Building the Kantorovich potential of four electrons on 10 sites of a face-centred cubic lattice

A finite lattice model has four electrons, at most one per site. With coordinates in units of 1/√2, the sites are A (2,0,0), B (1,1,0), C (1,0,1), D (0,1,1), E (2,1,1), F (1,2,1), G (3,2,1), H (2,0,2), J (1,1,2), K (2,2,2). The softened Coulomb pair energy 500/√(r² + 9) is rounded to w = 158, 151, 144, 139, 134 at squared distances r² = 1, 2, 3, 4, 5. The mean occupations are ρ = A 0.4, B 0.4, C 0.2, D 0.2, E 0.6, F 0.4, G 0.8, H 0.2, J 0.2, K 0.6. A plan is a mixture of configurations (lists of occupied sites) with these means, and V is the least mean repulsion of any plan. No quantum state with these occupations has less.

The pair energies are
    B   C   D   E   F   G   H   J   K
A 158 158 144 158 144 144 151 144 139
B     158 158 158 158 144 144 151 144
C         158 158 151 139 158 158 144
D             151 158 134 144 158 144
E                 158 158 158 158 158
F                     151 144 158 158
G                         144 144 158
H                             158 151
J                                 158

Given any potential u on the sites, call a configuration's repulsion minus its sum of u its net energy. If c is the lowest of the 210 net energies, averaging gives V ≥ c + Σ u_i ρ_i. Start from the potential of ρ less the one unit of charge nearest the site (its own first), rounded: u = A 439, B 450, C 448, D 434, E 473, F 459, G 446, H 442, J 454, K 454. The lowest is AFGJ, with c = 885 − 439 − 459 − 446 − 454 = −913, so V ≥ −913 + 1807.8 = 894.8.

If every lowest configuration has at most k electrons in a set S, but ρ(S) > k, raising u on S by δ gains δ(ρ(S) − k), until a fuller configuration ties. Each step scans many sets for an S with a large gain. It lists the configurations that are lowest, then one that ties with them soonest and its present net energy. A site written twice counts double, and is raised by 2δ.
1. S = DEHJK has ρ = 1.8 but gets 1 from AFGJ. ADGK has 2 there, at 863 − 439 − 434 − 446 − 454 = −910, so δ = 3. Now u = (439, 450, 448, 437, 476, 459, 446, 445, 457, 457), c = −916, V ≥ 897.2.
2. S = C has ρ = 0.2 but gets none from ADGK, AEFK, AFGJ, BEGJ. BCGK has 1 there, at 887 − 450 − 448 − 446 − 457 = −914, so δ = 2. Now u = (439, 450, 450, 437, 476, 459, 446, 445, 457, 457), c = −916, V ≥ 897.6.
3. S = H has ρ = 0.2 but gets none from ADGK, AEFK, AFGJ, BCGK, BEGJ, CEFG. BEHK has 1 there, at 913 − 450 − 476 − 445 − 457 = −915, so δ = 1. Now u = (439, 450, 450, 437, 476, 459, 446, 446, 457, 457), c = −916, V ≥ 897.8.
4. S = EFGGHJKK has ρ = 4.2 but gets 4 from ADGK, AEFK, AFGJ, BCGK, BEGJ, BEHK, BFGH, CEFG, DEGH. BGHK has 5 there, at 885 − 450 − 446 − 446 − 457 = −914, so δ = 2. Now u = (439, 450, 450, 437, 478, 461, 450, 448, 459, 461), c = −924, V ≥ 898.2.

The lowest configurations can now be mixed into ρ, and such a plan attains the bound:
probability | configuration | repulsion | sum of u
0.2 | ADGK | 144 + 144 + 139 + 134 + 144 + 158 = 863 | 1787
0.2 | AEFK | 158 + 144 + 139 + 158 + 158 + 158 = 915 | 1839
0.2 | BEGJ | 158 + 144 + 151 + 158 + 158 + 144 = 913 | 1837
0.2 | BGHK | 144 + 144 + 144 + 144 + 158 + 151 = 885 | 1809
0.2 | CEFG | 158 + 151 + 139 + 158 + 158 + 151 = 915 | 1839
Hence V = 0.2·863 + 0.2·915 + 0.2·913 + 0.2·885 + 0.2·915 = 898.2, which is 163.32 below the mean field, Σ_{i<j} w_ij ρ_i ρ_j = 1061.52. Relative to that 163.32, the gap was 2.1% initially, 0.61% after step 1, 0.37% after step 2 and 0.24% after step 3.

Since c doesn't depend on ρ, the same u is a tangent bound for every other density:
charge moved | tangent bound | exact | an optimal plan
0.2 from B to G | 898.2 + 0.2·0 = 898.2 | 899.2 | 0.2 ADGK + 0.2 AFGJ + 0.2 BEGK + 0.2 CEGK + 0.2 EFGH
0.2 from H to C | 898.2 + 0.2·2 = 898.6 | 898.6 | 0.2 ADGK + 0.2 AEFK + 0.2 BCGK + 0.2 BEGJ + 0.2 CEFG
0.2 from J to G | 898.2 − 0.2·9 = 896.4 | 899.2 | 0.2 ADGK + 0.2 AEFG + 0.2 BEGK + 0.2 BGHK + 0.2 CEFG
0.6 from E to F | 898.2 − 0.6·17 = 888 | 894.2 | 0.2 ADFK + 0.2 AFGJ + 0.2 BFGH + 0.2 BFGK + 0.2 CFGK